A Schur complement for the Bose–Hubbard model on a graph of five sites and seven bonds

The bonds ⟨ij⟩ are 1–2, 1–3, 2–3, 2–4, 2–5, 3–4, 3–5. N bosons have H = −Σ t(bᵢ†bⱼ + bⱼ†bᵢ) + Σ U nᵢ(nᵢ − 1)/2. Enclose the lowest eigenvalue E₀ for
  (a) N = 2; t = 2 on 2–3 and 1 elsewhere; U = −1 on sites 2, 3 and 6 elsewhere
  (b) N = 2; t = 1; U = 20
  (c) N = 2; t = 1; U = 3 on sites 2, 3 and 4 elsewhere

Bounds, including intermediate ones, are rounded outwards (lower ones down, upper ones up). Percentages come from the rounded numbers as printed.

(a) Use the symmetric wavefunction ψ of the N positions, labelled by the sites' occupations. A hop from a site with n bosons then carries a factor n. No off-diagonal element is positive, so by Perron–Frobenius some ground state is nonnegative and has every symmetry. Up to the site permutations (1 4 5), (1 4) and (2 3), the amplitudes (with their weights) are ψ₁ on 20000 (3), ψ₂ on 11000 (12), ψ₃ on 10010 (6), ψ₄ on 02000 (2), ψ₅ on 01100 (2). The weight w counts the configurations that share an amplitude, times N!/Π nᵢ!. H is symmetric for the squared norm Σ wψ², and ⟨H⟩ = Σ wψ(Hψ)/Σ wψ². On the amplitudes, H acts as
  (Hψ)₁ = 6ψ₁ − 4ψ₂
  (Hψ)₂ = −ψ₁ − 2ψ₂ − 2ψ₃ − ψ₄ − ψ₅
  (Hψ)₃ = −4ψ₂
  (Hψ)₄ = −6ψ₂ − ψ₄ − 4ψ₅
  (Hψ)₅ = −6ψ₂ − 4ψ₄

Single out ψ₂, which has the lowest diagonal entry. Call its index a, and write Hₐₖ for the coefficient of ψₖ in (Hψ)ₐ. The block Q of the other amplitudes has no positive off-diagonal element. So for any positive vector u, it exceeds the diagonal matrix of the ratios dₖ = (Qu)ₖ/uₖ by a sum of squares. Eliminating those amplitudes then proves H ≥ E, if E is below every dₖ and Σₖ HₐₖHₖₐ/(dₖ − E) ≤ Hₐₐ − E. With u = (1, …, 1) the ratios are 6, 0, −5, −4, and E = −7.5 passes:
  4/(6 + 7.5) + 8/(0 + 7.5) + 6/(−5 + 7.5) + 6/(−4 + 7.5) ≤ 5.4773 ≤ −2 + 7.5 = 5.5.

With u = (2, 4, 12, 11) the ratios are 6, 0, −14/3, −48/11, and E = −7.46 passes:
  4/(6 + 7.46) + 8/(0 + 7.46) + 6/(−14/3 + 7.46) + 6/(−48/11 + 7.46) ≤ 5.4553 ≤ −2 + 7.46 = 5.46.

For an upper bound, ψ = (2, 6, 3, 13, 12) has Hψ = (−12, −45, −24, −97, −88) and ⟨H⟩ = (−72 − 3240 − 432 − 2522 − 2112)/(12 + 432 + 54 + 338 + 288) = −4189/562 ≤ −7.4537. Second-order perturbation theory, Hₐₐ − Σₖ HₐₖHₖₐ/(Hₖₖ − Hₐₐ), gives −2 − 1/2 − 4 − 6 − 3 = −15.5, provably too low.

Hence −7.46 ≤ E₀ ≤ −7.4537, a gap of 0.098% of the trial energy's depth below the best unsymmetrized configuration (at −1). Numerically (uncertified) E₀ ≈ −7.45809, so the upper bound has 70% of the slack.

(b) Now
  (Hψ)₁ = 20ψ₁ − 4ψ₂
  (Hψ)₂ = −ψ₁ − ψ₂ − 2ψ₃ − ψ₄ − ψ₅
  (Hψ)₃ = −4ψ₂
  (Hψ)₄ = −6ψ₂ + 20ψ₄ − 2ψ₅
  (Hψ)₅ = −6ψ₂ − 2ψ₄

Single out ψ₂. With u = (1, …, 1) the ratios are 20, 0, 18, −2, and E = −5.02 passes:
  4/(20 + 5.02) + 8/(0 + 5.02) + 6/(18 + 5.02) + 6/(−2 + 5.02) ≤ 4.0009 ≤ −1 + 5.02 = 4.02.

With u = (1, 5, 3, 9) the ratios are 20, 0, 14, −2/3, and E = −4.69 passes:
  4/(20 + 4.69) + 8/(0 + 4.69) + 6/(14 + 4.69) + 6/(−2/3 + 4.69) ≤ 3.6801 ≤ −1 + 4.69 = 3.69.

For an upper bound, ψ = (1, 6, 5, 2, 9) has Hψ = (−4, −28, −24, −14, −40) and ⟨H⟩ = (−12 − 2016 − 720 − 56 − 720)/(3 + 432 + 150 + 8 + 162) = −3524/755 ≤ −4.6675. Second-order perturbation theory gives −1 − 4/21 − 8 − 2/7 − 6 ≈ −15.476, provably too low.

Hence −4.69 ≤ E₀ ≤ −4.6675, a gap of 0.48% of the trial energy's depth below the best unsymmetrized configuration (at 0). Numerically E₀ ≈ −4.6723, so the lower bound has 79% of the slack.

(c) Now
  (Hψ)₁ = 4ψ₁ − 4ψ₂
  (Hψ)₂ = −ψ₁ − ψ₂ − 2ψ₃ − ψ₄ − ψ₅
  (Hψ)₃ = −4ψ₂
  (Hψ)₄ = −6ψ₂ + 3ψ₄ − 2ψ₅
  (Hψ)₅ = −6ψ₂ − 2ψ₄

Single out ψ₂. With u = (1, …, 1) the ratios are 4, 0, 1, −2, and E = −5.51 passes:
  4/(4 + 5.51) + 8/(0 + 5.51) + 6/(1 + 5.51) + 6/(−2 + 5.51) ≤ 4.5036 ≤ −1 + 5.51 = 4.51.

With u = (3, 5, 8, 11) the ratios are 4, 0, 1/4, −16/11, and E = −5.45 passes:
  4/(4 + 5.45) + 8/(0 + 5.45) + 6/(1/4 + 5.45) + 6/(−16/11 + 5.45) ≤ 4.4456 ≤ −1 + 5.45 = 4.45.

For an upper bound, ψ = (3, 7, 5, 7, 10) has Hψ = (−16, −37, −28, −41, −56) and ⟨H⟩ = (−144 − 3108 − 840 − 574 − 1120)/(27 + 588 + 150 + 98 + 200) = −5786/1063 ≤ −5.4430. Second-order perturbation theory gives −1 − 4/5 − 8 − 3/2 − 6 = −17.3, provably too low.

Hence −5.45 ≤ E₀ ≤ −5.4430, a gap of 0.13% of the trial energy's depth below the best unsymmetrized configuration (at 0). Numerically E₀ ≈ −5.44740, so the upper bound has 63% of the slack.